Raising a lower bound with batches of operators: 6 electrons in 5 orbitals of [O=CH···H···NO]⁻ with H1 1.33 Å from C and 1.29 Å from N

The reacting complex [O=CH···H···NO]⁻, with H1 1.33 Å from C and 1.29 Å from N, in a straight line. Bond lengths in Å: C–O3 1.19. We keep 6 electrons in 5 localized RHF/6-31G* orbitals, and freeze the other 26. Filled in the mean field: 1 = σ(H1–N), 2 = π(C–O3), 3 = σ(H1–C). Empty: 4 = π*(C–O3), 5 = σ*(C–H1–N).

Let a_p and b_p remove an up and a down electron from orbital p, and E_pq = a_p†a_q + b_p†b_q. Then H = Σ h_pq E_pq + ½ Σ (pq|rs) (E_pq E_rs − δ_qr E_ps) is defined by these rounded integrals, with h_pq = h_qp and (pq|rs) = (qp|rs) = (rs|pq). Any others are set to zero. That can drop small repulsion integrals, apart from their mean field, which we add to h. With that and the rounding, this H is only a model of the active space. Energies are in millihartree.
h11 = −2293, h22 = −2015, h33 = −2444, h44 = −1799, h55 = −1624, h13 = −167, h15 = 115, h24 = −119, h35 = −11
(11|11) = 775, (11|22) = 197, (11|33) = 351, (11|44) = 228, (11|55) = 542, (22|22) = 597, (22|33) = 361, (22|44) = 519, (22|55) = 295, (33|33) = 668, (33|44) = 473, (33|55) = 545, (44|44) = 561, (44|55) = 367, (55|55) = 624
(13|13) = 15, (15|15) = 112, (23|23) = 14, (24|24) = 145, (25|25) = 4, (34|34) = 49, (35|35) = 115, (45|45) = 15
(11|13) = 12, (11|15) = 110, (11|24) = 28, (11|35) = −100, (22|13) = −10, (22|15) = −38, (22|24) = −103, (22|35) = 64, (33|13) = 7, (33|15) = −91, (33|24) = 95, (33|35) = 64, (44|13) = −15, (44|15) = −53, (44|24) = 10, (44|35) = 98, (55|13) = 31, (55|15) = −49, (55|24) = 61, (55|35) = −56
(12|23) = −2, (12|34) = −3, (12|45) = −2, (13|15) = −25, (13|24) = −4, (13|35) = −32, (14|23) = −3, (14|25) = −2, (14|34) = −6, (14|45) = −4, (15|24) = −13, (15|35) = 2, (23|25) = 6, (23|34) = 25, (23|45) = 12, (24|35) = 28, (25|34) = 12, (25|45) = 7, (34|45) = 24

E₀ is the lowest energy of this finite-basis H for N↑ = 3 up and N↓ = 3 down electrons. Write u_p = a_p†a_p and d_p = b_p†b_p for the occupations. ⟨H⟩ is linear in the moments, the expectation values of normal-ordered products, which make up the reduced density matrices (RDMs). As H is real, we can take the state to be real, so that a product and its adjoint have the same moment. We also average every state over exchanging up and down, so that ⟨d1⟩ = ⟨u1⟩ and so on. Minimizing ⟨H⟩ over all values of the moments that meet a chosen set of necessary conditions is a semidefinite program, and gives a lower bound (the variational 2-RDM method, or bootstrap).

The N-representability conditions that we impose are:
- Sum rules: ⟨(N↑ − 3)X⟩ = ⟨(N↓ − 3)X⟩ = 0, where X is 1, a_p†a_q or b_p†b_q.
- The square O†O has ⟨O†O⟩ ≥ 0 for every real combination O of the operators in a chosen basis, so that their moment matrix ⟨A†B⟩ is positive semidefinite. It has a block for each way of changing N↑ and N↓, up to exchanging them: a†a (with b†b and 1), a†b, aa, ba, a†a†, a†b†, a and a†. Complete blocks give the P (pair), Q (hole pair) and G (particle–hole) conditions.

For a cubic operator O, the three-body terms cancel in the anticommutator {O†, O} = O†O + OO†, which we take as its square. So ⟨{O†, O}⟩ ≥ 0 is one more condition on the same moments (Erdahl). Cubic operators in the basis get blocks of their own, with entries ⟨{A†, B}⟩. The blocks are a†aa (with b†ba) and b†aa, which if complete give the T2 condition, and aaa and baa, which give T1.

This H is small enough to diagonalize, so we do that first. To make a trial state, we take the main kets of the exact lowest state, and optimize and round their amplitudes. This trial state, which we don't normalize, gives an upper bound. In its kets, pq creates the singlet pair a_p†b_q† + a_q†b_p†, and pp creates a_p†b_p†.
ψ = 500|11 22 33⟩ − 82|11 33 44⟩ − 30|11 22 55⟩ − 26|22 33 55⟩ − 22|11 22 44⟩ + 17|11 24 33⟩ + 8|11 23 45⟩ + 6|11 44 55⟩ − 6|13 22 44⟩ − 4|11 22 35⟩ + 4|33 44 55⟩ − 3|11 24 35⟩ + 3|11 35 44⟩ − 3|13 22 55⟩ + 3|15 24 33⟩ − 2|11 24 55⟩ − 2|12 33 45⟩ − 2|15 22 33⟩ + |15 22 44⟩ − |15 33 44⟩ + |22 44 55⟩
Its energy is U ≈ −7927.040, and its correlation energy, counted from its first ket, is 41. The orbitals hold 1.99, 1.94, 1.99, 0.06 and 0.01 electrons, each rounded separately. By the gap we mean U minus the lower bound, and by a gain or loss a rise or fall of the lower bound. We also use E₀ to judge our progress and decide when to stop.

We start with every linear and quadratic operator in the basis. The bound is then −7929.564.

For a large molecule, one solve for each operator is too slow, so here we add batches of up to 7. A candidate is an operator or small group that would give its block a negative eigenvalue at the minimizer, and its square is that of the lowest eigenvector. In each round we shortlist up to 80 candidates, by cheap estimates that use ψ. Choices are made before rounding, and ties or very near ties are broken arbitrarily. Gains, losses and computed bounds follow from the rounded gaps, so a very small gain or loss shows as zero. Moments, matrix entries, weights and other diagnostics are each rounded from unrounded values, so they can disagree in the last digits, or show as zero when small. Numbers are computed in floating point unless they are called proved. Proved bounds are rounded outwards, and the windows between them come from the printed numbers, as do percentages. By the minimizer we mean the optimal moments, taken near their analytic centre if they aren't unique.

If a square averages to −v at the minimizer, forcing it up to zero should raise the bound by about kv²/2, where k is its stiffness. A new operator often gains more than that, since it allows other squares too. One extra solve gives the stiffness of every square: 1/k = gᵀ(∇²Φ)⁻¹g, where g is the gradient of that average with respect to the independent moments, and Φ = −μ Σ log det is the interior-point solver's barrier, summed over the blocks and scalar inequalities, at the central path's point with μ = gap/200.

Candidates can overlap, if they push the minimizer the same way. With C_ij = g_iᵀ(∇²Φ)⁻¹g_j, the overlap of two is C_ij/√(C_ii C_jj), and a batch's joint estimate is the maximum of w·v − wᵀCw/2 over weights w ≥ 0. We fill batches in several ways: by violation per operator, by estimate per operator, by whatever adds most to the joint estimate per operator, and by estimate within each of the two most promising blocks, if that gives a full batch that is new. We then solve again for each batch and keep the best. The gains of single candidates and pairs are shown only for comparison, and the pairs are mostly those with the lowest and highest overlaps.

The dual solution is a certificate: it writes ⟨H⟩ as the bound plus nonnegative terms, such as weighted squares. A term's slack is its value in ψ, so the slacks add up to the gap and show where the bound, or ψ, falls short. In a tight certificate, an operator's square can therefore have a large weight only if the operator nearly annihilates ψ. A certificate's split into squares isn't unique, so squares that we quote in different places can come from different splits.

Round 1. The gap is 2.524.
Slack in each block or other part of the certificate, leaving out any that rounds to zero: a†a 1.53, a†b 0.26, ba 0.25, a†a† 0.09, a†b† 0.39.
The off-diagonal moments that lower the minimizer's energy most, relative to ψ, are ⟨a1†b1†b5a5⟩ = −0.057 (−0.051 in ψ; coefficient 224 in ⟨H⟩, counting every term with this moment), ⟨a3†b3†b5a5⟩ = −0.065 (−0.060 in ψ; coefficient 230 in ⟨H⟩), ⟨d4a3†a5⟩ = −0.0036 (−0.0016 in ψ; coefficient 392 in ⟨H⟩) and ⟨a3†b3†b4a4⟩ = −0.049 (−0.042 in ψ; coefficient 98 in ⟨H⟩).
The candidates in any of the batches:
add | lowest eigenvector of the enlarged matrix | eigenvalue −v | eigenvector's square in ψ | k | kv²/2 | gain
b2†a4a2, b2†a5a3, b3†a5a2, b4†a4a2 | 0.7 b2†a5a3 − 0.6 b2†a4a2 − 0.4 b4†a4a2 + 0.3 b3†a5a2 | −0.0013 | 0.00027 | 200000 | 0.17 | 0.145
b3†a5a3, b4†a5a4, b5†a5a3 | 0.8 b5†a5a3 − 0.5 b4†a5a4 + 0.3 b3†a5a3 | −0.0011 | 0.00028 | 240000 | 0.15 | 0.105
b4†a5a4, b5†a5a3 | 0.9 b5†a5a3 − 0.5 b4†a5a4 | −0.00088 | 0.00031 | 200000 | 0.077 | 0.063
b1a5a1, b2a5a2, b3a5a3 | 0.8 b3a5a3 − 0.6 b1a5a1 − 0.2 b2a5a2 | −0.0015 | 0.00071 | 290000 | 0.33 | 0.358
b3a5a1, b5a5a1 | b3a5a1 − 0.3 b5a5a1 | −0.00073 | 0.00068 | 500000 | 0.13 | 0.139
b3a3a2, b4a4a2 | b4a4a2 + 0.05 b3a3a2 | −0.00081 | 0.00034 | 190000 | 0.062 | 0.063
Some pairs of them:
one | other | overlap | gain from both
b4†a5a4, b5†a5a3 | b3a3a2, b4a4a2 | −0.27 | 0.190
b1a5a1, b2a5a2, b3a5a3 | b3a5a1, b5a5a1 | 0.53 | 0.465
b1a5a1, b2a5a2, b3a5a3 | b3a3a2, b4a4a2 | 0.29 | 0.383
b3a5a1, b5a5a1 | b3a3a2, b4a4a2 | 0.51 | 0.153
The batches:
filled by | candidates | sum of estimates | joint estimate | gain
most violated | b1a5a1, b2a5a2, b3a5a3; b4†a5a4, b5†a5a3; b3a3a2, b4a4a2 | 0.469 | 0.38 | 0.469
highest estimates | b1a5a1, b2a5a2, b3a5a3; b3a5a1, b5a5a1; b4†a5a4, b5†a5a3 | 0.537 | 0.36 | 0.529
best joint estimate | b1a5a1, b2a5a2, b3a5a3; b2†a4a2, b2†a5a3, b3†a5a2, b4†a4a2 | 0.50 | 0.47 | 0.514
block baa only | b1a5a1, b2a5a2, b3a5a3; b3a5a1, b5a5a1; b3a3a2, b4a4a2 | 0.522 | 0.33 | 0.507
block b†aa only | b3†a5a3, b4†a5a4, b5†a5a3; b2†a4a2, b2†a5a3, b3†a5a2, b4†a4a2 | 0.32 | 0.23 | 0.196
We keep b4†a5a4, b5†a5a3, b1a5a1, b3a5a1, b5a5a1, b2a5a2 and b3a5a3.

Round 2. The gap is 1.995.
Terms with most slack, taking at most one from each block: the square of a3†a2 + b3†b2 − 0.74 a4†a5 − 0.74 b4†b5 + … with weight 51 has 0.43; the square of b3a5a3 − 0.72 b1a5a1 − 0.39 b3a5a1 − 0.28 b2a5a2 + … with weight 241 has 0.26.
The candidates in any of the batches:
add | eigenvector | −v | in ψ | k | kv²/2 | gain
b2†a3a2 | 0.8 b5†a5a3 − 0.5 b4†a5a4 + 0.3 b2†a3a2 | −0.00019 | 0.00029 | 640000 | 0.012 | 0.024
b2†a4a2, b3†a5a2, b3†a4a3, b4†a4a2 | 0.7 b2†a4a2 − 0.5 b3†a4a3 + 0.5 b4†a4a2 − 0.2 b3†a5a2 | −0.0010 | 0.00031 | 370000 | 0.19 | 0.197
b2†a4a3, b3†a4a2, b3†a5a3 | 0.7 b3†a5a3 + 0.4 b5†a5a3 − 0.4 b3†a4a2 − 0.4 b4†a5a4 + … | −0.00076 | 0.00022 | 370000 | 0.11 | 0.116
b3†a3a1 | 0.8 b5†a5a3 − 0.5 b4†a5a4 + 0.4 b3†a3a1 | −0.00013 | 0.00028 | 1800000 | 0.015 | 0.025
b3†a5a3 | 0.6 b5†a5a3 + 0.6 b3†a5a3 − 0.5 b4†a5a4 | −0.00044 | 0.00033 | 510000 | 0.049 | 0.060
b1a3a1, b2a3a2, b4a4a3, b5a5a3 | 0.7 b5a5a3 − 0.7 b4a4a3 − 0.1 b3a5a3 + 0.1 b2a3a2 + … | −0.0019 | 0.00021 | 220000 | 0.40 | 0.422
b3a3a1 | 0.8 b5a5a1 − 0.6 b3a5a1 + 0.2 b1a5a1 + 0.04 b3a3a1 + … | −0.00038 | 0.00030 | 1200000 | 0.087 | 0.114
b5a3a1 | 0.7 b5a3a1 − 0.4 b3a5a3 + 0.4 b1a5a1 − 0.4 b3a5a1 + … | −0.00061 | 0.00035 | 540000 | 0.10 | 0.131
b2a4a1 | 0.7 b3a5a1 − 0.5 b1a5a1 + 0.4 b3a5a3 + 0.3 b2a4a1 + … | −0.00046 | 0.00041 | 1300000 | 0.14 | 0.135
b4a5a4 | 0.8 b3a5a3 − 0.5 b1a5a1 − 0.4 b3a5a1 + 0.06 b4a5a4 + … | −0.00046 | 0.00041 | 1700000 | 0.18 | 0.188
Some pairs of them:
one | other | overlap | gain from both
b2†a3a2 | b2†a4a3, b3†a4a2, b3†a5a3 | −0.20 | 0.158
b2†a3a2 | b3†a3a1 | 0.44 | 0.037
b3†a3a1 | b5a3a1 | 0.41 | 0.133
b1a3a1, b2a3a2, b4a4a3, b5a5a3 | b5a3a1 | 0.05 | 0.565
The batches:
filled by | candidates | sum of estimates | joint estimate | gain
most violated | b5a3a1; b1a3a1, b2a3a2, b4a4a3, b5a5a3; b4a5a4; b2a4a1 | 0.82 | 0.59 | 0.714
highest estimates | b4a5a4; b2a4a1; b1a3a1, b2a3a2, b4a4a3, b5a5a3; b5a3a1 | 0.82 | 0.59 | 0.714
best joint estimate | b4a5a4; b2a4a1; b5a3a1; b3a3a1; b2†a4a3, b3†a4a2, b3†a5a3 | 0.617 | 0.58 | 0.618
block b†aa only | b3†a5a3; b2†a4a2, b3†a5a2, b3†a4a3, b4†a4a2; b3†a3a1; b2†a3a2 | 0.266 | 0.24 | 0.230
We keep b1a3a1, b5a3a1, b2a4a1, b2a3a2, b4a4a3, b5a5a3 and b4a5a4. To see why b5a5a3 and b1a3a1 go together, note that b5a5a3|22 33 55⟩ = −b1a3a1|11 22 33⟩. These kets have amplitudes −26 and 500 in ψ, so they cancel in b5a5a3 − 0.052 b1a3a1. Its square averages to 0.0020 in ψ, against 0.0047 for b5a5a3 alone. The new certificate has b1a3a1 in the square of b5a5a3 − 0.8 b4a4a3 − 0.24 b5a3a1 − 0.06 b1a3a1 + …, with weight 204.

Round 3. The gap is 1.281.
Slack by part: a†a 0.58, a†b 0.08, ba 0.11, a†a† 0.03, a†b† 0.19, b†aa 0.08, baa 0.21.
The candidates in any of the batches:
add | eigenvector | −v | in ψ | k | kv²/2 | gain
b2†a4a2, b3†a3a2, b4†a4a2 | 0.6 b3†a3a2 − 0.6 b2†a4a2 − 0.5 b4†a4a2 | −0.00071 | 0.00017 | 320000 | 0.081 | 0.051
b2†a4a3, b3†a4a2, b3†a5a3 | 0.7 b3†a5a3 − 0.5 b3†a4a2 + 0.3 b5†a5a3 − 0.3 b4†a5a4 + … | −0.00060 | 0.00021 | 590000 | 0.11 | 0.110
b4†a5a2 | b5†a5a3 − 0.1 b4†a5a4 − 0.1 b4†a5a2 | −0.00014 | 0.00031 | 1000000 | 0.010 | 0.017
b3a3a1 | 0.8 b5a5a1 − 0.5 b3a5a1 + 0.2 b4a4a3 + 0.04 b3a3a1 + … | −0.00017 | 0.00014 | 840000 | 0.012 | 0.023
b4a4a1, b3a4a2, b5a4a2, b4a5a2 | 0.6 b5a4a2 + 0.5 b4a5a2 + 0.5 b4a4a3 + 0.4 b3a4a2 + … | −0.0011 | 0.00013 | 360000 | 0.22 | 0.301
b4a3a2 | 0.6 b4a3a2 − 0.6 b5a5a3 + 0.4 b4a4a3 − 0.2 b5a3a1 + … | −0.00034 | 0.00018 | 310000 | 0.018 | 0.028
b1a4a2 | 0.7 b3a5a3 − 0.5 b1a5a1 − 0.3 b3a5a1 + 0.2 b1a4a2 + … | −0.000080 | 0.00023 | 4300000 | 0.014 | 0.026
b3a4a2 | 0.7 b3a4a2 − 0.5 b3a5a3 + 0.3 b1a5a1 + 0.3 b4a4a3 + … | −0.00029 | 0.00027 | 540000 | 0.023 | 0.057
b5a4a2 | 0.8 b5a4a2 + 0.5 b4a4a3 − 0.4 b5a5a3 − 0.07 b2a3a2 + … | −0.00046 | 0.000058 | 300000 | 0.032 | 0.032
b4a5a2 | 0.7 b4a5a2 + 0.5 b4a4a3 + 0.2 b3a5a1 − 0.2 b5a5a3 + … | −0.00034 | 0.00014 | 320000 | 0.018 | 0.035
b2a4a3 | 0.7 b2a4a3 − 0.4 b3a5a3 + 0.4 b5a5a3 + 0.3 b1a5a1 + … | −0.00052 | 0.00030 | 320000 | 0.043 | 0.076
b2a5a4 | 0.8 b2a5a4 + 0.5 b5a5a3 − 0.3 b4a4a3 + 0.2 b3a5a1 + … | −0.00023 | 0.000080 | 350000 | 0.009 | 0.015
Some pairs of them:
one | other | overlap | gain from both
b4†a5a2 | b5a4a2 | 0.62 | 0.038
b4†a5a2 | b2a5a4 | 0.00 | 0.032
b3a4a2 | b5a4a2 | 0.53 | 0.099
b5a4a2 | b2a4a3 | −0.50 | 0.212
The batches:
filled by | candidates | sum of estimates | joint estimate | gain
most violated | b2a4a3; b5a4a2; b4a5a2; b4a3a2; b3a4a2; b2a5a4; b3a3a1 | 0.155 | 0.22 | 0.458
highest estimates | b4a4a1, b3a4a2, b5a4a2, b4a5a2; b2a4a3; b4a3a2; b1a4a2 | 0.295 | 0.33 | 0.483
best joint estimate | b4a4a1, b3a4a2, b5a4a2, b4a5a2; b2a4a3; b3a3a1; b1a4a2 | 0.289 | 0.35 | 0.478
block b†aa only | b2†a4a3, b3†a4a2, b3†a5a3; b2†a4a2, b3†a3a2, b4†a4a2; b4†a5a2 | 0.201 | 0.15 | 0.142
We keep b4a4a1, b4a3a2, b1a4a2, b3a4a2, b5a4a2, b4a5a2 and b2a4a3.

Round 4. The gap is 0.798.
Slack by part: a†a 0.35, a†b 0.04, ba 0.04, a†a† 0.03, a†b† 0.11, baa 0.23.
Terms with most slack: the square of a2†a4 + b2†b4 + 0.74 a3†a5 − 0.88 + … with weight 120 has 0.17; the square of b3a5a3 − 0.68 b1a5a1 − 0.52 b3a5a1 − 0.37 b5a3a1 + … with weight 297 has 0.13.
The candidates in any of the batches:
add | eigenvector | −v | in ψ | k | kv²/2 | gain
b2†a3a2, b2†a4a3, b4†a4a3 | 0.7 b5†a5a3 + 0.5 b2†a3a2 + 0.4 b4†a4a3 − 0.2 b2†a4a3 + … | −0.00035 | 0.00019 | 380000 | 0.023 | 0.019
b2†a4a2, b4†a4a2, b5†a4a3, b5†a5a4 | 0.7 b5†a5a4 + 0.5 b4†a4a2 + 0.4 b2†a4a2 − 0.1 b5†a4a3 | −0.00058 | 0.00015 | 300000 | 0.050 | 0.056
b3a3a1 | 0.8 b5a5a1 − 0.3 b4a5a2 − 0.2 b5a3a1 + 0.05 b3a3a1 + … | −0.00022 | 0.00015 | 1300000 | 0.031 | 0.048
b1a5a3 | 0.9 b1a5a3 + 0.2 b4a5a2 − 0.2 b1a5a1 + 0.2 b3a4a2 + … | −0.00029 | 0.00012 | 760000 | 0.032 | 0.042
b2a5a4 | 0.7 b2a5a4 + 0.4 b4a5a2 + 0.3 b3a5a1 + 0.3 b4a4a3 + … | −0.00021 | 0.00011 | 840000 | 0.019 | 0.035
Some pairs of them:
one | other | overlap | gain from both
b2†a3a2, b2†a4a3, b4†a4a3 | b2†a4a2, b4†a4a2, b5†a4a3, b5†a5a4 | 0.51 | 0.056
b2†a3a2, b2†a4a3, b4†a4a3 | b3a3a1 | −0.17 | 0.085
b3a3a1 | b2a5a4 | −0.10 | 0.092
b1a5a3 | b2a5a4 | 0.33 | 0.060
The batches:
filled by | candidates | sum of estimates | joint estimate | gain
most violated | b1a5a3; b3a3a1; b2a5a4; b2†a4a2, b4†a4a2, b5†a4a3, b5†a5a4 | 0.132 | 0.11 | 0.198
highest estimates | b1a5a3; b3a3a1; b2a5a4; b2†a4a2, b4†a4a2, b5†a4a3, b5†a5a4 | 0.132 | 0.11 | 0.198
best joint estimate | b1a5a3; b3a3a1; b2†a4a2, b4†a4a2, b5†a4a3, b5†a5a4; b2a5a4 | 0.132 | 0.11 | 0.198
block b†aa only | b2†a4a2, b4†a4a2, b5†a4a3, b5†a5a4; b2†a3a2, b2†a4a3, b4†a4a3 | 0.073 | 0.052 | 0.056
We keep b2†a4a2, b4†a4a2, b5†a4a3, b5†a5a4, b3a3a1, b1a5a3 and b2a5a4. The new certificate has b5†a4a3 in the square of b5†a5a4 + 0.47 b4†a4a2 + 0.46 b2†a4a2 − 0.11 b5†a4a3, with weight 197, and its cross terms with b5†a4a3 supply 20 of the coefficient 48 of ⟨a2†b5†b4a3⟩ in ⟨H⟩.

Round 5. The gap is 0.600.
The candidates in any of the batches:
add | eigenvector | −v | in ψ | k | kv²/2 | gain
b1†a5a2 | b5†a5a4 + 0.2 b2†a4a2 + 0.1 b4†a4a2 − 0.04 b1†a5a2 + … | −0.000030 | 0.000066 | 4500000 | 0.002 | 0.006
b3†a2a1, b3†a3a2, b5†a5a2 | 0.6 b4†a4a2 − 0.6 b3†a3a2 + 0.5 b2†a4a2 + 0.3 b5†a5a2 + … | −0.00043 | 0.000035 | 830000 | 0.077 | 0.080
b3†a3a2 | 0.7 b3†a3a2 − 0.6 b4†a4a2 − 0.5 b2†a4a2 − 0.07 b5†a5a4 + … | −0.00028 | 0.00012 | 740000 | 0.029 | 0.042
b3†a5a2 | 0.7 b2†a4a2 + 0.7 b4†a4a2 − 0.1 b3†a5a2 − 0.07 b5†a4a3 + … | −0.00019 | 0.00012 | 1200000 | 0.022 | 0.023
b3†a4a3 | 0.7 b2†a4a2 + 0.5 b4†a4a2 + 0.5 b3†a4a3 + 0.1 b5†a5a4 + … | −0.00014 | 0.00013 | 1200000 | 0.012 | 0.016
b3†a5a4 | 0.7 b4†a4a2 + 0.6 b5†a5a4 + 0.4 b2†a4a2 + 0.013 b3†a5a4 + … | −0.00012 | 0.000071 | 4000000 | 0.029 | 0.026
b5†a4a1 | 0.8 b5†a5a4 + 0.5 b4†a4a2 + 0.4 b2†a4a2 + 0.03 b5†a4a1 + … | −0.000037 | 0.00013 | 8000000 | 0.005 | 0.009
b5†a3a2 | 0.7 b4†a4a2 + 0.6 b2†a4a2 + 0.2 b5†a5a4 − 0.015 b5†a3a2 + … | −0.00012 | 0.00017 | 1900000 | 0.014 | 0.016
b5†a5a2 | 0.6 b4†a4a2 + 0.6 b5†a5a2 + 0.4 b2†a4a2 − 0.3 b5†a5a4 + … | −0.00027 | 0.000089 | 560000 | 0.020 | 0.041
b2a2a1 | 0.5 b5a5a3 − 0.3 b3a5a1 − 0.3 b4a4a3 + 0.03 b2a2a1 + … | −0.000071 | 0.000059 | 4000000 | 0.010 | 0.021
b4a2a1 | 0.5 b3a4a2 + 0.4 b5a3a1 + 0.4 b4a3a2 + 0.3 b4a2a1 + … | −0.000089 | 0.000036 | 1700000 | 0.007 | 0.018
Some pairs of them:
one | other | overlap | gain from both
b1†a5a2 | b3†a5a4 | −0.14 | 0.033
b3†a2a1, b3†a3a2, b5†a5a2 | b3†a4a3 | 0.28 | 0.087
b3†a5a2 | b3†a4a3 | 0.71 | 0.026
b3†a5a2 | b5†a3a2 | 0.95 | 0.049
The batches:
filled by | candidates | sum of estimates | joint estimate | gain
most violated | b3†a3a2; b5†a5a2; b3†a5a2; b3†a4a3; b3†a5a4; b5†a3a2; b4a2a1 | 0.133 | 0.069 | 0.124
highest estimates | b3†a5a4; b3†a3a2; b3†a5a2; b5†a5a2; b5†a3a2; b3†a4a3; b2a2a1 | 0.136 | 0.071 | 0.125
best joint estimate | b3†a5a4; b3†a2a1, b3†a3a2, b5†a5a2; b2a2a1; b1†a5a2; b3†a4a3 | 0.130 | 0.11 | 0.136
block b†aa only | b3†a5a4; b3†a3a2; b3†a5a2; b5†a5a2; b5†a3a2; b3†a4a3; b5†a4a1 | 0.131 | 0.067 | 0.154
We keep b3†a3a2, b3†a5a2, b3†a4a3, b3†a5a4, b5†a4a1, b5†a3a2 and b5†a5a2. Note that b2†a4a2|11 23 45⟩ = b5†a3a2|11 22 33⟩. These kets have amplitudes 8 and 500 in ψ, so they cancel in b2†a4a2 − 0.016 b5†a3a2. Its square averages to 0.00027 in ψ, against 0.00052 for b2†a4a2 alone.

Round 6. The gap is 0.446.
Slack by part: a†a 0.156, a†b 0.024, ba 0.030, a†a† 0.014, a†b† 0.032, b†aa 0.057, baa 0.133.
The candidates in any of the batches:
add | eigenvector | −v | in ψ | k | kv²/2 | gain
b1†a2a1 | 0.5 b4†a4a2 − 0.5 b3†a3a2 + 0.4 b1†a2a1 + 0.3 b2†a4a2 + … | −0.000063 | 0.000028 | 490000 | 0.001 | 0.004
b1†a4a1 | 0.7 b5†a5a4 − 0.4 b3†a4a3 − 0.4 b2†a4a2 − 0.4 b1†a4a1 + … | −0.000077 | 0.000016 | 1900000 | 0.006 | 0.015
b1†a5a2 | 0.8 b5†a5a4 + 0.3 b5†a5a2 − 0.3 b2†a4a2 − 0.07 b1†a5a2 + … | −0.00012 | 0.000045 | 4500000 | 0.032 | 0.029
b1†a5a4 | 0.7 b5†a5a4 + 0.6 b5†a5a2 − 0.3 b4†a4a2 + 0.011 b1†a5a4 + … | −0.00010 | 0.000061 | 6100000 | 0.031 | 0.025
b2†a5a3, b4†a3a1 | 0.8 b3†a4a3 + 0.5 b2†a5a3 + 0.3 b3†a5a2 + 0.2 b5†a5a2 + … | −0.00017 | 0.000077 | 1900000 | 0.027 | 0.036
b3†a2a1 | 0.9 b3†a3a2 − 0.3 b4†a4a2 + 0.3 b3†a4a3 + 0.2 b3†a2a1 + … | −0.000079 | 0.000050 | 1900000 | 0.006 | 0.008
b4†a3a1 | b3†a4a3 + 0.2 b3†a3a2 + 0.1 b3†a5a2 − 0.012 b4†a3a1 + … | −0.000094 | 0.000041 | 2100000 | 0.009 | 0.010
b5†a2a1 | 0.7 b5†a5a4 − 0.5 b5†a5a2 − 0.4 b2†a4a2 + 0.008 b5†a2a1 + … | −0.000062 | 0.000040 | 9800000 | 0.019 | 0.019
b2a2a1 | 0.5 b5a5a3 − 0.4 b4a4a3 − 0.4 b2a5a4 + 0.03 b2a2a1 + … | −0.000062 | 0.000032 | 4200000 | 0.008 | 0.016
b4a2a1 | 0.5 b5a3a1 + 0.4 b4a3a2 − 0.4 b3a5a1 + 0.3 b4a2a1 + … | −0.000063 | 0.000031 | 2100000 | 0.004 | 0.010
Some pairs of them:
one | other | overlap | gain from both
b1†a4a1 | b1†a5a2 | 0.34 | 0.029
b1†a5a2 | b5†a2a1 | 0.48 | 0.048
b1†a5a4 | b3†a2a1 | 0.13 | 0.030
b3†a2a1 | b4†a3a1 | −0.18 | 0.023
The batches:
filled by | candidates | sum of estimates | joint estimate | gain
most violated | b1†a5a2; b1†a5a4; b4†a3a1; b3†a2a1; b1†a4a1; b1†a2a1; b4a2a1 | 0.089 | 0.061 | 0.083
highest estimates | b1†a5a2; b1†a5a4; b5†a2a1; b2†a5a3, b4†a3a1; b2a2a1; b3†a2a1 | 0.123 | 0.087 | 0.169
best joint estimate | b1†a5a2; b2†a5a3, b4†a3a1; b1†a5a4; b2a2a1; b3†a2a1; b5†a2a1 | 0.123 | 0.087 | 0.169
block b†aa only | b1†a5a2; b1†a5a4; b5†a2a1; b2†a5a3, b4†a3a1; b3†a2a1; b1†a4a1 | 0.121 | 0.081 | 0.163
We keep b1†a5a2, b1†a5a4, b2†a5a3, b3†a2a1, b4†a3a1, b5†a2a1 and b2a2a1.

Round 7. The gap is 0.277.
Terms with most slack: the square of a2†a4 + b2†b4 + 0.49 a3†a5 − 0.94 + … with weight 117 has 0.08; the square of b5a5a1 − 0.63 b3a5a1 + 0.58 b3a5a3 − 0.57 b4a3a2 + … with weight 123 has 0.031; the square of a1†b5 + 0.76 a3†b5 + 0.16 a1†b3 − 0.13 a1†b1 + … with weight 532 has 0.021.
The candidates in any of the batches:
add | eigenvector | −v | in ψ | k | kv²/2 | gain
b1†a2a1 | 0.6 b1†a2a1 + 0.6 b4†a4a2 + 0.5 b2†a4a2 + 0.1 b3†a4a3 + … | −0.000090 | 0.000020 | 110000 | <0.001 | 0.004
b1†a3a2 | 0.7 b3†a4a3 − 0.4 b5†a5a2 + 0.4 b3†a3a2 − 0.2 b1†a3a2 + … | −0.000024 | 0.000036 | 1300000 | <0.001 | 0.002
b1†a4a3, b3†a4a1 | 0.7 b3†a4a1 + 0.5 b1†a4a3 + 0.4 b3†a4a3 + 0.1 b2†a5a3 + … | −0.00019 | 0.000062 | 770000 | 0.014 | 0.052
b2†a3a1 | 0.6 b3†a4a3 + 0.5 b2†a5a3 − 0.4 b3†a3a2 + 0.04 b2†a3a1 + … | −0.000015 | 0.000024 | 8600000 | 0.001 | 0.002
b2†a3a2, b2†a4a3, b3†a5a3 | 0.8 b2†a3a2 + 0.4 b3†a5a3 + 0.3 b5†a5a3 − 0.2 b2†a4a3 + … | −0.000010 | 0.00013 | 2000000 | <0.001 | 0.000
b4†a5a1 | b5†a5a4 − 0.3 b5†a5a2 − 0.08 b5†a4a3 + 0.07 b4†a5a1 + … | −0.000017 | 0.0000083 | 22000000 | 0.003 | 0.006
b4†a5a3 | 0.6 b3†a4a3 + 0.6 b2†a5a3 + 0.4 b5†a5a4 − 0.2 b4†a5a3 + … | −0.000065 | 0.00010 | 4700000 | 0.010 | 0.018
b4a2a1 | 0.6 b4a3a2 − 0.4 b3a5a3 − 0.3 b4a4a3 + 0.2 b4a2a1 + … | −0.000039 | 0.000060 | 1700000 | 0.001 | 0.003
Some pairs of them:
one | other | overlap | gain from both
b1†a2a1 | b4a2a1 | 0.34 | 0.007
b1†a3a2 | b1†a4a3, b3†a4a1 | 0.43 | 0.055
b1†a4a3, b3†a4a1 | b4a2a1 | 0.32 | 0.054
b2†a3a2, b2†a4a3, b3†a5a3 | b4†a5a3 | −0.23 | 0.019
The batches:
filled by | candidates | sum of estimates | joint estimate | gain
most violated | b1†a4a3, b3†a4a1; b1†a2a1; b4†a5a3; b4a2a1; b1†a3a2; b4†a5a1 | 0.028 | 0.027 | 0.088
highest estimates | b4†a5a3; b1†a4a3, b3†a4a1; b4†a5a1; b4a2a1; b2†a3a1; b1†a2a1 | 0.029 | 0.028 | 0.091
best joint estimate | b4†a5a3; b1†a4a3, b3†a4a1; b4†a5a1; b2†a3a2, b2†a4a3, b3†a5a3 | 0.027 | 0.029 | 0.078
block b†aa only | b4†a5a3; b1†a4a3, b3†a4a1; b4†a5a1; b2†a3a1; b1†a2a1; b1†a3a2 | 0.028 | 0.028 | 0.098
We keep b1†a2a1, b1†a3a2, b1†a4a3, b2†a3a1, b3†a4a1, b4†a5a1 and b4†a5a3.

With 49 operators added, the bound is −7927.219 and the gap is 0.179. We stop here, because we find too few candidates to choose between batches.

To judge what completing one block would gain, we can add up kv²/2 over the negative eigenvectors that it would have at the last minimizer:
block | lowest eigenvalue | Σ kv²/2 | gain
a†aa | −0.00022 | 0.29 | 0.133
b†aa | −0.00014 | 0.037 | 0.049
aaa | 0 | 0 | 0.000
baa | −0.000025 | 0.001 | 0.002
Completing every cubic block would leave a gap of 0.046.

The sum-of-squares certificate for the conditions that we chose, rounded to rational numbers and verified in exact arithmetic, proves E₀ ≥ −7927.219. These are some of its main squares:
weight | operator | slack
823 | b5a5a1 + 0.24 b5a5a3 − 0.15 b3a5a1 − 0.1 b2a5a4 + … | 0.009
345 | b2†a4a2 − 0.57 b2†a5a3 − 0.26 b3†a5a2 − 0.23 b3†a3a2 + … | 0.007
247 | b3†a4a1 + 0.84 b1†a4a3 + 0.72 b5†a5a2 − 0.39 b3†a2a1 + … | 0.025
220 | b4a5a2 + 0.66 b5a5a3 + 0.6 b2a5a4 + 0.26 b1a5a3 + … | 0.006
204 | b3†a4a3 + 0.8 b2†a5a3 + 0.35 b3†a5a2 + 0.2 b1†a2a1 + … | 0.011
54 | b5a5a3 − 0.73 b4a4a3 + 0.7 b2a5a4 − 0.63 b2a4a3 + … | 0.003
Since b2†a5a3 takes an electron from the nearly empty σ*(C–H1–N), and its adjoint puts an electron into the nearly full σ(H1–C), both nearly annihilate ψ, and its square averages to only 0.0022 there.
Since b5a5a3 takes an electron from the nearly empty σ*(C–H1–N), and its adjoint puts an electron into the nearly full σ(H1–C), both nearly annihilate ψ, and its square averages to only 0.0047 there.

With the trial state, we have proved −7927.219 ≤ E₀ ≤ −7927.039, a window of 0.180, or 0.44% of ψ's correlation energy. Our earlier diagonalization gave E₀ ≈ −7927.084, so the lower bound is off by 0.135 and the upper by 0.045.